Raising a lower bound with many small moment matrices: 6 electrons in 6 orbitals of hydroxyacetone with its C2–O3 bond stretched to 1.80 Å

Hydroxyacetone (C₃H₆O₂, SMILES CC(=O)CO, with its heavy atoms numbered from the left), with its C2–O3 bond stretched from 1.21 to 1.80 Å. Bond lengths in Å: C2–C4 1.52. We keep 6 electrons in 6 atom-centred combinations of RHF/6-31G orbitals, and freeze the other 34. They are 1 = sp(C2→C4), 2 = sp(C4→C2), 3 = sp(C2→O3), 4 = p(O3→C2), 5 = p(O3), 6 = p(C2).

Let a_p and b_p remove an up and a down electron from orbital p, and E_pq = a_p†a_q + b_p†b_q. Then H = Σ h_pq E_pq + ½ Σ (pq|rs) (E_pq E_rs − δ_qr E_ps) is defined by these rounded integrals, with h_pq = h_qp and (pq|rs) = (qp|rs) = (rs|pq). Any others are set to zero. That can drop small repulsion integrals, apart from their mean field, which we add to h. With that and the rounding, this H is only a model of the active space. Energies are in millihartree.
h11 = −2568, h22 = −2019, h33 = −2713, h44 = −2663, h55 = −2503, h66 = −2330, h12 = −477, h13 = −149, h14 = 13, h15 = −1, h23 = −92, h24 = −19, h34 = −192, h35 = −1, h46 = −1, h56 = −22
(11|11) = 815, (11|22) = 492, (11|33) = 597, (11|44) = 288, (11|55) = 261, (11|66) = 606, (22|22) = 790, (22|33) = 346, (22|44) = 211, (22|55) = 199, (22|66) = 371, (33|33) = 740, (33|44) = 396, (33|55) = 346, (33|66) = 577, (44|44) = 844, (44|55) = 719, (44|66) = 294, (55|55) = 767, (55|66) = 270, (66|66) = 600
(12|12) = 14, (13|13) = 52, (14|14) = 2, (16|16) = 62, (23|23) = 7, (26|26) = 2, (34|34) = 9, (35|35) = 2, (36|36) = 73, (45|45) = 44, (56|56) = 2
(11|12) = 23, (11|13) = 25, (11|14) = 12, (11|23) = 4, (11|34) = −5, (11|56) = −14, (22|12) = 20, (22|13) = 24, (22|14) = 7, (22|23) = −33, (22|24) = −3, (22|56) = −6, (33|12) = −6, (33|13) = 11, (33|14) = −2, (33|23) = 26, (33|34) = 11, (33|56) = −5, (44|12) = −3, (44|14) = −10, (44|23) = 14, (44|34) = −23, (44|56) = −8, (55|12) = −2, (55|13) = 2, (55|14) = −8, (55|23) = 12, (55|34) = −21, (55|56) = −10, (66|12) = 2, (66|13) = 10, (66|14) = 6, (66|23) = 13, (66|56) = −11
(12|13) = 6, (12|23) = −2, (13|14) = −2, (13|23) = −5, (15|16) = −3, (15|36) = −2, (16|36) = 33, (16|45) = 2, (16|46) = 2, (26|36) = 4, (34|56) = 3, (35|36) = 4, (36|45) = 8, (36|46) = 2

E₀ is the lowest energy of this finite-basis H for 6 electrons with total spin 0. ⟨H⟩ is linear in the moments γ_pq = ⟨E_pq⟩ and Γ(pq|rs) = ⟨E_pq E_rs⟩ − δ_qr γ_ps, the spin-free one- and two-electron reduced density matrices (RDMs). As H is real, we can take the state to be real, with γ_pq = γ_qp and Γ(pq|rs) = Γ(rs|pq) = Γ(qp|sr). Minimizing ⟨H⟩ over all values of the moments that meet a chosen set of necessary conditions is a semidefinite program, and gives a lower bound (the variational 2-RDM method, or bootstrap).

Our operators are the excitations E_pq, the triplet excitations M_pq = √6 b_p†a_q, the singlet pairs S_pq = b_q a_p + b_p a_q, the triplet pairs T_pq = √6 a_q a_p, the hole pairs S† and T†, and c_p = √2 a_p and c†. The square roots only clear fractions. Averaging a state over all directions of its spin leaves γ and Γ unchanged, so we always do so, for trial states too. Then γ and Γ determine the averages of our operators' products, through ⟨a_p†a_q⟩ = γ_pq/2, ⟨a_p†b_r†b_s a_q⟩ = [2Γ(pq|rs) + Γ(ps|rq)]/6 and ⟨a_p†a_r†a_s a_q⟩ = [Γ(pq|rs) − Γ(ps|rq)]/6, and the same with a and b exchanged.

The N-representability conditions that we impose are:
- Sum rules, two for the number of electrons and one for the total spin: Σ γ_pp = 6, Σ_r Γ(pq|rr) = 5γ_pq and Σ_r Γ(pr|rq) = −γ_pq.
- The square O†O has ⟨O†O⟩ ≥ 0 for every real combination O of the operators in a chosen basis, so that their moment matrix ⟨A†B⟩ is positive semidefinite. It has a block for each type of operator, and the constant 1 counts as type E. Complete blocks give the P (S, T), Q (S†, T†) and G (E, M) conditions.

For a cubic operator O, the three-body terms cancel in the anticommutator {O†, O} = O†O + OO†, which we take as its square. So ⟨{O†, O}⟩ ≥ 0 is one more condition on the same moments (Erdahl). Cubic operators in the basis get blocks of their own, with entries ⟨{A†, B}⟩. The blocks Ec and Ma hold the products E_pq c_r (spin 1/2) and M_pq a_r (spin 3/2), and if complete they give the T2 condition. Sc and Ta hold S_pq c_r (spin 1/2) and T_pq a_r (spin 3/2), and give T1. Not all are independent, as S_pq c_r + S_qr c_p + S_rp c_q = 0.

This H is small enough to diagonalize, so we do that first. To make a trial state, we take the main kets of the exact lowest state, and optimize and round their amplitudes. This trial state, which we don't normalize, gives an upper bound. In its kets, pq creates the singlet pair a_p†b_q† + a_q†b_p†, and pp creates a_p†b_p†.
ψ = 100|12 33 55⟩ + 97|12 34 55⟩ + 89|11 34 55⟩ + 87|12 34 56⟩ + 85|11 33 55⟩ + 84|22 33 55⟩ + 73|12 44 56⟩ + 73|22 34 55⟩ + 70|11 34 56⟩ + 70|22 34 56⟩ + 65|11 44 56⟩ + 55|22 44 56⟩ + 48|11 44 55⟩ + 47|12 44 55⟩ + 36|12 33 56⟩ + 33|22 44 55⟩ + 32|22 33 56⟩ + 28|11 33 56⟩ + 21|12 44 66⟩ + 20|23 44 56⟩ − 20|24 33 56⟩ + 18|11 44 66⟩ + 17|22 44 66⟩ − 17|24 33 55⟩ + 16|13 44 56⟩ + 15|12 36 45⟩ − 15|14 33 55⟩ − 15|14 33 56⟩ + 13|22 36 45⟩ + 12|11 36 45⟩ + 12|12 34 66⟩ − 11|12 33 44⟩ + 11|22 34 66⟩ + 10|11 34 66⟩ − 10|22 33 44⟩ − 9|11 33 44⟩ − 8|12 55 66⟩ − 7|11 55 66⟩ + 7|13 44 55⟩ − 7|22 55 66⟩ + 7|23 44 55⟩ + 6|23 44 66⟩ + 5|13 44 66⟩ + 5|16 25 34⟩ + 5|16 25 44⟩ − 4|24 33 66⟩ + 4|24 55 66⟩ − 4|33 55 66⟩ − 4|34 55 66⟩ + 3|11 33 66⟩ + 3|12 33 66⟩ − 3|13 22 55⟩ + 3|13 24 55⟩ − 3|14 33 66⟩ + 3|14 55 66⟩ + 3|22 33 66⟩ + 3|25 36 44⟩ − 2|13 22 56⟩ + 2|13 24 56⟩ − 2|14 22 55⟩ − 2|14 22 56⟩ + 2|15 36 44⟩ + 2|16 25 33⟩ + 2|23 55 66⟩
Its energy is U ≈ −10153.303. The orbitals hold 1.02, 0.95, 1.01, 1.02, 1.43 and 0.57 electrons. By the gap we mean U minus the lower bound, and by a gain or loss a rise or fall of the lower bound. We also use E₀ to judge our progress and decide when to stop.

We start with every linear and quadratic operator in the basis. The bound is then −10168.22.

Small matrices are cheaper than large ones, so instead of enlarging that basis we now choose small sets of operators of one type, and require each set's own moment matrix to be positive semidefinite. Sets may overlap. A step can start a new set, extend one, or merge two, and its cost is the number of new entries below the diagonal. At each step we look for moves that would rule out the current minimizer, and shortlist them by cheap estimates that use ψ. We try each candidate by solving again, and keep the one that gains most for its cost. Those that we show or work through are picked afterwards: the best of each sort of move, and a random sample of the others. Choices are made before rounding, and ties or very near ties are broken arbitrarily. Gains, losses and computed bounds follow from the rounded gaps, so a very small gain or loss shows as zero. Moments, matrix entries, weights and other diagnostics are each rounded from unrounded values, so they can disagree in the last digits, or show as zero when small. Numbers are computed in floating point unless they are called proved. Proved bounds are rounded outwards, and the windows between them come from the printed numbers. By the minimizer we mean the optimal moments, taken near their analytic centre if they aren't unique.

The dual solution is a certificate: it writes ⟨H⟩ as the bound plus nonnegative terms, such as weighted squares. A term's slack is its value in ψ, so the slacks add up to the gap and show where the bound, or ψ, falls short. In a tight certificate, an operator's square can therefore have a large weight only if the operator nearly annihilates ψ. A certificate's split into squares isn't unique, so squares that we quote in different places can come from different splits.

Step 1. The gap is 14.92. We try 18 candidates, and show 4.
Slack in each block or other part of the certificate, leaving out any that rounds to zero: E 9.7, M 2.5, S 0.7, S† 1.7, T 0.2, T† 0.1.
Terms with most slack, taking at most one from each block: the square of E44 + 0.78 E55 − 0.31 E43 − 1.93 + … with weight 407 has 5.0.
The off-diagonal moments that lower the minimizer's energy most, relative to ψ, are Γ(16|61) = −0.340 (−0.309 in ψ; coefficient 62 in ⟨H⟩, counting every term with this moment), Γ(36|63) = −0.335 (−0.317 in ψ; coefficient 73 in ⟨H⟩), Γ(16|36) = −0.027 (−0.006 in ψ; coefficient 66 in ⟨H⟩) and Γ(16|63) = −0.060 (−0.040 in ψ; coefficient 66 in ⟨H⟩).
The minimizer has Γ(55|55) = 0.86 (0.89 in ψ) and γ66 = 0.582 (0.566 in ψ). For A = S55c6, B = S33c5, C = S34c6 and D = S33c6,
⟨{A†, A}⟩ = 8 − 8γ55 − 4γ66 + 4Γ(55|55) + 4Γ(55|66) = −0.006
⟨{A†, B}⟩ = −4Γ(35|36) = 0.028, ⟨{B†, B}⟩ = 8 − 8γ33 − 4γ55 + 4Γ(33|33) + 4Γ(33|55) = 1.94
⟨{A†, C}⟩ = 4Γ(35|45) = 0.130, ⟨{B†, C}⟩ = 2Γ(34|56) = 1.962, ⟨{C†, C}⟩ = 4 − 2γ33 − 2γ44 − 2γ66 + 2Γ(33|44) + Γ(33|66) + 2Γ(34|43) + Γ(44|66) = 2.50
⟨{A†, D}⟩ = 4Γ(35|35) = −0.080, ⟨{B†, D}⟩ = −4γ56 + 4Γ(33|56) = −0.10, ⟨{C†, D}⟩ = −4γ34 + 4Γ(33|34) + 2Γ(34|66) = −0.80, ⟨{D†, D}⟩ = 8 − 8γ33 − 4γ66 + 4Γ(33|33) + 4Γ(33|66) = 0.91
So O = A + 0.6B − 0.6C − 0.4D has ⟨{O†, O}⟩ = −0.069, against 0.042 in ψ.
candidate | a violated O | ⟨{O†, O}⟩ | in ψ | cost | gain
start {S33c5, S33c6, S34c6, S55c6} | S55c6 + 0.6 S33c5 − 0.6 S34c6 − 0.4 S33c6 | −0.069 | 0.042 | 6 | 0.34
start {S34c5, S55c6} | S55c6 + 0.1 S34c5 | −0.014 | 0.016 | 1 | 0.07
start {T12a6, T13a6, T23a6} | T12a6 + 0.1 T13a6 − 0.1 T23a6 | −0.016 | 0.0029 | 3 | 0.53
start {T12a6, T23a6, T24a5} | T12a6 − 0.2 T23a6 + 0.1 T24a5 | −0.010 | 0.012 | 3 | 0.16
We start {T12a6, T13a6, T23a6}.

Step 2. The gap is 14.39. We try 18 candidates, and show 5.
The minimizer has Γ(55|55) = 0.858 (0.893 in ψ) and γ66 = 0.580 (0.566 in ψ). For A = S55c6, B = S35c4 and C = S34c6,
⟨{A†, A}⟩ = 8 − 8γ55 − 4γ66 + 4Γ(55|55) + 4Γ(55|66) = −0.005
⟨{A†, B}⟩ = 2Γ(35|46) = 0.10, ⟨{B†, B}⟩ = 4 − 2γ33 − 2γ44 − 2γ55 + Γ(33|44) + 2Γ(33|55) + 2Γ(35|53) + Γ(44|55) = 0.89
⟨{A†, C}⟩ = 4Γ(35|45) = 0.13, ⟨{B†, C}⟩ = γ56 − Γ(33|56) − Γ(35|63) + Γ(45|64) = 0.11, ⟨{C†, C}⟩ = 4 − 2γ33 − 2γ44 − 2γ66 + 2Γ(33|44) + Γ(33|66) + 2Γ(34|43) + Γ(44|66) = 2.49
So O = A − 0.1B − 0.05C has ⟨{O†, O}⟩ = −0.022, against 0.0079 in ψ.
candidate | a violated O | ⟨{O†, O}⟩ | in ψ | cost | gain
start {M51a2, M52a3} | M51a2 − 0.2 M52a3 | −0.0067 | 0.015 | 1 | 0.07
start {S34c6, S35c4, S55c6} | S55c6 − 0.1 S35c4 − 0.05 S34c6 | −0.022 | 0.0079 | 3 | 0.24
start {S34c6, S55c6} | S55c6 − 0.05 S34c6 | −0.011 | 0.020 | 1 | 0.07
start {S35c4, S55c6} | S55c6 − 0.1 S35c4 | −0.016 | 0.012 | 1 | 0.14
start {S36c4, S55c6} | S55c6 + 0.1 S36c4 | −0.013 | 0.019 | 1 | 0.09
We start {S35c4, S55c6}.

Step 3. The gap is 14.25. We try 18 candidates, and show 5.
candidate | a violated O | ⟨{O†, O}⟩ | in ψ | cost | gain
add S36c4 to {S35c4, S55c6} | S55c6 − 0.1 S35c4 + 0.1 S36c4 | −0.0074 | 0.0072 | 2 | 0.11
start {M53a6, M54a5, M54a6, M63a5} | M54a6 + M63a5 + 0.9 M53a6 + 0.9 M54a5 | −0.081 | 0.075 | 6 | 0.13
start {S34c5, S44c5, S44c6, S66c5} | S66c5 + 0.9 S34c5 − 0.8 S44c6 − 0.7 S44c5 | −0.077 | 0.075 | 6 | 0.13
start {T12a5, T14a6, T23a5} | T12a5 + 0.1 T14a6 − 0.1 T23a5 | −0.012 | 0.0042 | 3 | 0.25
start {T12a5, T14a6, T34a6} | T12a5 − 0.8 T34a6 + 0.2 T14a6 | −0.022 | 0.0072 | 3 | 0.25
We start {T12a5, T14a6, T23a5}.

Step 4. The gap is 14.00. We try 18 candidates, and show 8.
The minimizer has Γ(55|55) = 0.869 (0.893 in ψ) and γ66 = 0.577 (0.566 in ψ). For A = S55c6, B = S23c5 and C = S35c4,
⟨{A†, A}⟩ = 8 − 8γ55 − 4γ66 + 4Γ(55|55) + 4Γ(55|66) = 0.0140
⟨{A†, B}⟩ = −2Γ(25|36) − 2Γ(26|35) = −0.095, ⟨{B†, B}⟩ = 4 − 2γ22 − 2γ33 − 2γ55 + 2Γ(22|33) + Γ(22|55) + 2Γ(23|32) + Γ(33|55) = 1.19
⟨{A†, C}⟩ = 2Γ(35|46) = 0.110, ⟨{B†, C}⟩ = γ24 − Γ(23|34) − Γ(24|33) + Γ(25|54) = −0.07, ⟨{C†, C}⟩ = 4 − 2γ33 − 2γ44 − 2γ55 + Γ(33|44) + 2Γ(33|55) + 2Γ(35|53) + Γ(44|55) = 0.86
So O = A + 0.1B − 0.1C has ⟨{O†, O}⟩ = −0.0051, against 0.018 in ψ.
candidate | a violated O | ⟨{O†, O}⟩ | in ψ | cost | gain
add S23c5 to {S35c4, S55c6} | S55c6 + 0.1 S23c5 − 0.1 S35c4 | −0.0051 | 0.018 | 2 | 0.08
add S33c5 to {S35c4, S55c6} | S55c6 − 0.15 S35c4 − 0.05 S33c5 | −0.0051 | 0.0064 | 2 | 0.08
add S36c4 to {S35c4, S55c6} | S55c6 + 0.2 S36c4 − 0.1 S35c4 | −0.010 | 0.012 | 2 | 0.17
add T12a5 to {T12a6, T13a6, T23a6} | T12a6 − 0.6 T12a5 − 0.2 T23a6 + 0.1 T13a6 | −0.0073 | 0.0077 | 3 | 0.19
start {M43a5, M43a6, M44a6, M63a4} | M44a6 − 0.9 M43a5 + 0.7 M43a6 + 0.7 M63a4 | −0.067 | 0.066 | 6 | 0.22
start {M54a6, M63a5, M63a6, M64a5} | M54a6 − M63a5 + M63a6 + 0.8 M64a5 | −0.15 | 0.034 | 6 | 0.39
start {S35c6, S55c3, S55c4, S66c4} | S35c6 + 0.7 S55c3 − 0.6 S55c4 + 0.6 S66c4 | −0.10 | 0.016 | 6 | 0.43
start {S46c5, S55c3, S66c3, S66c4} | S46c5 + 0.6 S55c3 − 0.6 S66c3 − 0.6 S66c4 | −0.077 | 0.041 | 6 | 0.35
We add S36c4 to {S35c4, S55c6}.

Step 5. The gap is 13.83. We try 18 candidates, and show 8.
The minimizer has γ56 = 0.720 (0.732 in ψ; coefficient −44 in ⟨H⟩) and γ66 = 0.577 (0.566 in ψ). For A = T12a6, B = T12a5, C = T23a6 and D = T13a6,
⟨{A†, A}⟩ = 6 − 3γ11 − 3γ22 − 3γ66 + Γ(11|22) + Γ(11|66) − Γ(12|21) − Γ(16|61) + Γ(22|66) − Γ(26|62) = 0.0410
⟨{A†, B}⟩ = −3γ56 + Γ(11|56) − Γ(15|61) + Γ(22|56) − Γ(25|62) = −0.0214, ⟨{B†, B}⟩ = 6 − 3γ11 − 3γ22 − 3γ55 + Γ(11|22) + Γ(11|55) − Γ(12|21) − Γ(15|51) + Γ(22|55) − Γ(25|52) = 0.044
⟨{A†, C}⟩ = 3γ13 + Γ(12|23) − Γ(13|22) − Γ(13|66) + Γ(16|63) = 0.208, ⟨{B†, C}⟩ = −Γ(13|56) + Γ(16|53) = −0.169, ⟨{C†, C}⟩ = 6 − 3γ22 − 3γ33 − 3γ66 + Γ(22|33) + Γ(22|66) − Γ(23|32) − Γ(26|62) + Γ(33|66) − Γ(36|63) = 1.36
⟨{A†, D}⟩ = −3γ23 + Γ(11|23) − Γ(12|31) + Γ(23|66) − Γ(26|63) = −0.196, ⟨{B†, D}⟩ = Γ(23|56) − Γ(26|53) = 0.165, ⟨{C†, D}⟩ = −3γ12 + Γ(12|33) + Γ(12|66) − Γ(13|32) − Γ(16|62) = −0.64, ⟨{D†, D}⟩ = 6 − 3γ11 − 3γ33 − 3γ66 + Γ(11|33) + Γ(11|66) − Γ(13|31) − Γ(16|61) + Γ(33|66) − Γ(36|63) = 1.37
So O = A − 0.5B − 0.16C + 0.1D has ⟨{O†, O}⟩ = −0.0069, against 0.0049 in ψ.
candidate | a violated O | ⟨{O†, O}⟩ | in ψ | cost | gain
add T12a5 to {T12a6, T13a6, T23a6} | T12a6 − 0.5 T12a5 − 0.16 T23a6 + 0.1 T13a6 | −0.0069 | 0.0049 | 3 | 0.18
add T14a6 to {T12a6, T13a6, T23a6} | T12a6 − 0.2 T23a6 + 0.1 T14a6 + 0.08 T13a6 | −0.0019 | 0.0032 | 3 | 0.12
start {M54a6, M63a5, M63a6, M64a5} | M54a6 − M63a5 + M63a6 + 0.8 M64a5 | −0.15 | 0.034 | 6 | 0.39
start {S35c6, S55c3, S55c4, S66c4} | S35c6 + 0.7 S55c3 − 0.6 S55c4 + 0.6 S66c4 | −0.094 | 0.016 | 6 | 0.40
start {S46c5, S55c3, S66c3, S66c4} | S46c5 + 0.6 S55c3 − 0.6 S66c3 − 0.6 S66c4 | −0.074 | 0.041 | 6 | 0.34
start {T12a3, T12a4, T13a4} | T12a4 − 0.9 T12a3 − 0.6 T13a4 | −0.018 | 0.012 | 3 | 0.04
start {T12a3, T12a4, T13a4, T23a4} | T12a3 − T12a4 + 0.7 T13a4 − 0.7 T23a4 | −0.044 | 0.021 | 6 | 0.13
start {T12a3, T15a6} | T12a3 + 0.6 T15a6 | −0.0058 | 0.0085 | 1 | 0.02
We start {S35c6, S55c3, S55c4, S66c4}.

Step 6. The gap is 13.43. We try 18 candidates, and show 6.
The minimizer has Γ(55|55) = 0.877 (0.893 in ψ) and γ66 = 0.573 (0.566 in ψ). For A = S55c6, B = S14c5, C = S35c4 and D = S36c4,
⟨{A†, A}⟩ = 8 − 8γ55 − 4γ66 + 4Γ(55|55) + 4Γ(55|66) = 0.0204
⟨{A†, B}⟩ = −2Γ(15|46) − 2Γ(16|45) = −0.067, ⟨{B†, B}⟩ = 4 − 2γ11 − 2γ44 − 2γ55 + 2Γ(11|44) + Γ(11|55) + 2Γ(14|41) + Γ(44|55) = 0.96
⟨{A†, C}⟩ = 2Γ(35|46) = 0.111, ⟨{B†, C}⟩ = γ13 − Γ(13|44) − Γ(13|55) − Γ(14|43) − Γ(15|53) = 0.07, ⟨{C†, C}⟩ = 4 − 2γ33 − 2γ44 − 2γ55 + Γ(33|44) + 2Γ(33|55) + 2Γ(35|53) + Γ(44|55) = 0.87
⟨{A†, D}⟩ = −2Γ(35|45) = −0.065, ⟨{B†, D}⟩ = −Γ(13|56) − Γ(16|53) = −0.06, ⟨{C†, D}⟩ = −2γ56 + 2Γ(33|56) + 2Γ(35|63) + Γ(44|56) = −0.09, ⟨{D†, D}⟩ = 4 − 2γ33 − 2γ44 − 2γ66 + Γ(33|44) + 2Γ(33|66) + 2Γ(36|63) + Γ(44|66) = 0.45
So O = A + 0.1B − 0.1C + 0.1D has ⟨{O†, O}⟩ = −0.0062, against 0.014 in ψ.
candidate | a violated O | ⟨{O†, O}⟩ | in ψ | cost | gain
add S14c5 to {S35c4, S36c4, S55c6} | S55c6 + 0.1 S14c5 − 0.1 S35c4 + 0.1 S36c4 | −0.0062 | 0.014 | 3 | 0.09
add T12a5 to {T12a6, T13a6, T23a6} | T12a6 − 0.6 T12a5 − 0.2 T23a6 + 0.1 T13a6 | −0.0086 | 0.0077 | 3 | 0.23
add T14a6 to {T12a6, T13a6, T23a6} | T12a6 − 0.2 T23a6 + 0.1 T14a6 + 0.08 T13a6 | −0.0024 | 0.0032 | 3 | 0.13
start {S34c5, S44c5, S44c6, S66c5} | S66c5 + 0.9 S34c5 − 0.8 S44c6 − 0.7 S44c5 | −0.12 | 0.075 | 6 | 0.34
start {T12a3, T12a4} | T12a3 − T12a4 | −0.018 | 0.0074 | 1 | 0.05
start {T25a6, T35a6, T45a6} | T35a6 + 0.9 T45a6 + 0.5 T25a6 | −0.030 | 0.010 | 3 | 0.14
We add T12a5 to {T12a6, T13a6, T23a6}.

Step 7. The gap is 13.20. We try 18 candidates, and show 5.
candidate | a violated O | ⟨{O†, O}⟩ | in ψ | cost | gain
add S33c4 to {S35c6, S55c3, S55c4, S66c4} | S35c6 + 0.7 S33c4 + 0.7 S55c3 − 0.6 S55c4 + 0.6 S66c4 | −0.033 | 0.051 | 4 | 0.16
start {S33c5, S33c6, S34c6, S55c6} | S34c6 − S55c6 − 0.9 S33c5 + 0.7 S33c6 | −0.13 | 0.078 | 6 | 0.36
start {T23a4, T45a6} | T45a6 + 0.6 T23a4 | −0.0071 | 0.0085 | 1 | 0.01
start {T25a6, T35a6} | T35a6 + 0.5 T25a6 | −0.0051 | 0.0091 | 1 | 0.01
start {T35a6, T45a6} | T35a6 + 0.8 T45a6 | −0.012 | 0.0060 | 1 | 0.04
We start {S33c5, S33c6, S34c6, S55c6}.

Step 8. The gap is 12.84. We try 19 candidates, and show 8.
The minimizer has Γ(55|55) = 0.84 (0.89 in ψ) and γ66 = 0.587 (0.566 in ψ). For A = S55c6, B = S45c3, C = S33c6 and D = S34c6,
⟨{A†, A}⟩ = 8 − 8γ55 − 4γ66 + 4Γ(55|55) + 4Γ(55|66) = 0.0208
⟨{A†, B}⟩ = 2Γ(36|45) = 0.0613, ⟨{B†, B}⟩ = 4 − 2γ33 − 2γ44 − 2γ55 + Γ(33|44) + Γ(33|55) + 2Γ(44|55) + 2Γ(45|54) = 0.454
⟨{A†, C}⟩ = 4Γ(35|35) = −0.070, ⟨{B†, C}⟩ = −2Γ(34|65) − 2Γ(35|64) = −0.375, ⟨{C†, C}⟩ = 8 − 8γ33 − 4γ66 + 4Γ(33|33) + 4Γ(33|66) = 0.95
⟨{A†, D}⟩ = 4Γ(35|45) = 0.151, ⟨{B†, D}⟩ = γ56 + Γ(35|63) − Γ(44|56) − Γ(45|64) = −0.122, ⟨{C†, D}⟩ = −4γ34 + 4Γ(33|34) + 2Γ(34|66) = −0.78, ⟨{D†, D}⟩ = 4 − 2γ33 − 2γ44 − 2γ66 + 2Γ(33|44) + Γ(33|66) + 2Γ(34|43) + Γ(44|66) = 2.48
So O = A − 0.3B − 0.13C − 0.11D has ⟨{O†, O}⟩ = −0.0037, against 0.0082 in ψ.
candidate | a violated O | ⟨{O†, O}⟩ | in ψ | cost | gain
merge {S35c4, S36c4, S55c6} and {S33c5, S33c6, S34c6, S55c6} | S55c6 + 0.6 S36c4 + 0.5 S33c5 − 0.4 S33c6 − 0.3 S34c6 | −0.013 | 0.023 | 6 | 0.21
add S11c5 to {S33c5, S33c6, S34c6, S55c6} | S55c6 − 0.5 S34c6 + 0.45 S33c5 − 0.3 S33c6 + 0.1 S11c5 | −0.0068 | 0.038 | 4 | 0.11
add S44c5 to {S33c5, S33c6, S34c6, S55c6} | S55c6 + 0.9 S33c5 − 0.8 S34c6 − 0.5 S33c6 − 0.24 S44c5 | −0.020 | 0.059 | 4 | 0.09
add S44c6 to {S33c5, S33c6, S34c6, S55c6} | S55c6 − 0.5 S33c6 − 0.5 S34c6 + 0.4 S33c5 + 0.2 S44c6 | −0.021 | 0.014 | 4 | 0.23
add S45c3 to {S33c5, S33c6, S34c6, S55c6} | S55c6 − 0.4 S34c6 + 0.3 S33c5 − 0.3 S33c6 − 0.25 S45c3 | −0.013 | 0.011 | 4 | 0.17
add S46c3 to {S33c5, S33c6, S34c6, S55c6} | S55c6 − 0.84 S34c6 + 0.5 S33c5 − 0.5 S46c3 − 0.34 S33c6 | −0.013 | 0.019 | 4 | 0.16
start {T12a3, T12a4, T13a4, T23a4} | T12a3 − T12a4 + 0.9 T13a4 − 0.7 T23a4 | −0.057 | 0.028 | 6 | 0.21
start {T12a3, T13a4, T23a4} | T12a3 + 0.7 T13a4 − 0.7 T23a4 | −0.018 | 0.020 | 3 | 0.09
We add S44c6 to {S33c5, S33c6, S34c6, S55c6}.

Step 9. The gap is 12.61. We try 18 candidates, and show 6.
The minimizer has Γ(55|55) = 0.863 (0.893 in ψ) and γ66 = 0.579 (0.566 in ψ). For A = S55c6, B = S66c5 and C = S36c4,
⟨{A†, A}⟩ = 8 − 8γ55 − 4γ66 + 4Γ(55|55) + 4Γ(55|66) = 0.020
⟨{A†, B}⟩ = 4γ56 − 4Γ(55|56) − 4Γ(56|66) = 0.017, ⟨{B†, B}⟩ = 8 − 4γ55 − 8γ66 + 4Γ(55|66) + 4Γ(66|66) = 0.030
⟨{A†, C}⟩ = −2Γ(35|45) = −0.076, ⟨{B†, C}⟩ = 2Γ(36|45) = 0.052, ⟨{C†, C}⟩ = 4 − 2γ33 − 2γ44 − 2γ66 + Γ(33|44) + 2Γ(33|66) + 2Γ(36|63) + Γ(44|66) = 0.46
So O = A − 0.7B + 0.2C has ⟨{O†, O}⟩ = −0.016, against 0.017 in ψ.
candidate | a violated O | ⟨{O†, O}⟩ | in ψ | cost | gain
add S66c5 to {S35c4, S36c4, S55c6} | S55c6 − 0.7 S66c5 + 0.2 S36c4 | −0.016 | 0.017 | 3 | 0.07
add S44c3 to {S35c6, S55c3, S55c4, S66c4} | S35c6 − 0.8 S55c4 + 0.75 S55c3 − 0.7 S44c3 + 0.6 S66c4 | −0.035 | 0.053 | 4 | 0.12
start {M31a6, M44a6, M55a6, M65a6} | M55a6 − 0.9 M65a6 − 0.2 M44a6 + 0.05 M31a6 | −0.020 | 0.036 | 6 | 0.07
start {S45c6, S46c5, S66c3, S66c4} | S45c6 − 0.6 S46c5 + 0.3 S66c3 + 0.2 S66c4 | −0.024 | 0.018 | 6 | 0.10
start {T12a3, T12a4, T13a4} | T12a4 − 0.8 T12a3 − 0.7 T13a4 | −0.025 | 0.015 | 3 | 0.10
start {T12a3, T15a6} | T12a3 + 0.6 T15a6 | −0.0072 | 0.0085 | 1 | 0.01
We start {T12a3, T12a4, T13a4}.

Steps 10 to 13, showing only what we keep:
step | gap | choice | cost | gain
10 | 12.51 | add T23a4 to {T12a3, T12a4, T13a4} | 3 | 0.11
11 | 12.40 | add S44c3 to {S35c6, S55c3, S55c4, S66c4} | 4 | 0.11
12 | 12.29 | add S22c5 to {S33c5, S33c6, S34c6, S44c6, S55c6} | 5 | 0.12
13 | 12.17 | add T24a5 to {T12a5, T14a6, T23a5} | 3 | 0.05

We stop here, because our limited search finds no candidate that gains much for its cost, though a wider one might. We end with 6 sets and 46 entries, for which the bound is −10165.42 and the gap is 12.12:
set | loss if removed
S35c4, S36c4, S55c6 | 0.00
S35c6, S44c3, S55c3, S55c4, S66c4 | 0.93
S22c5, S33c5, S33c6, S34c6, S44c6, S55c6 | 0.74
T12a5, T12a6, T13a6, T23a6 | 1.53
T12a3, T12a4, T13a4, T23a4 | 0.20
T12a5, T14a6, T23a5, T24a5 | 0.39
Merging all the sets of each type would take 133 entries and leave a gap of 11.96.

Completing every cubic block would leave a gap of 2.964.

The sum-of-squares certificate for the conditions that we chose, rounded to rational numbers and verified in exact arithmetic, proves E₀ ≥ −10165.43. These are some of its main squares:
weight | operator | slack
376 | E44 + 0.8 E55 − 0.32 E43 − 2.05 + … | 4.5
282 | E22 + 0.47 E12 − 0.43 E21 − 0.94 + … | 0.3
40 | M11 + 0.81 M21 − 0.75 M12 − 0.27 M22 + … | 0.3
96 | T12a6 − 0.19 T12a5 − 0.13 T23a6 + 0.1 T13a6 | 0.2
21 | S55c6 − 0.4 S34c6 + 0.35 S33c5 − 0.32 S33c6 + … | 0.2
10 | S35c6 + 0.7 S55c3 − 0.67 S55c4 + 0.6 S66c4 + … | 0.2
The operator M11 − M12 takes an electron from the antibonding combination of sp(C2→C4) and sp(C4→C2), φ1 − φ2 (where φ_p is orbital p), which holds only 0.017 electrons. So its square averages to only 0.075 in ψ, against 1.7 for M11 alone.
To see why S33c5 and S34c6 go together, note that (S33c5)†|12 44 56⟩ = (S34c6)†|12 34 55⟩. These kets have amplitudes 73 and 97 in ψ, so they cancel in the adjoint of S33c5 − 0.75 S34c6. Its square averages to 0.50 in ψ, against 2.0 for S33c5 alone.
Note that (S35c6)†|12 34 56⟩ = −0.5 (S66c4)†|12 33 55⟩ and (S35c6)†|12 36 45⟩ = −0.5 (S66c4)†|12 33 55⟩. In ψ, |12 34 56⟩, |12 36 45⟩ and |12 33 55⟩ have amplitudes 87, 15 and 100, so they cancel in the adjoint of S35c6 + 0.51 S66c4. Its square averages to 0.22 in ψ, against 0.76 for S35c6 alone.

With the trial state, we have proved −10165.43 ≤ E₀ ≤ −10153.30, a window of 12.13. Our earlier diagonalization gave E₀ ≈ −10153.79, so the lower bound is off by 11.64 and the upper by 0.49.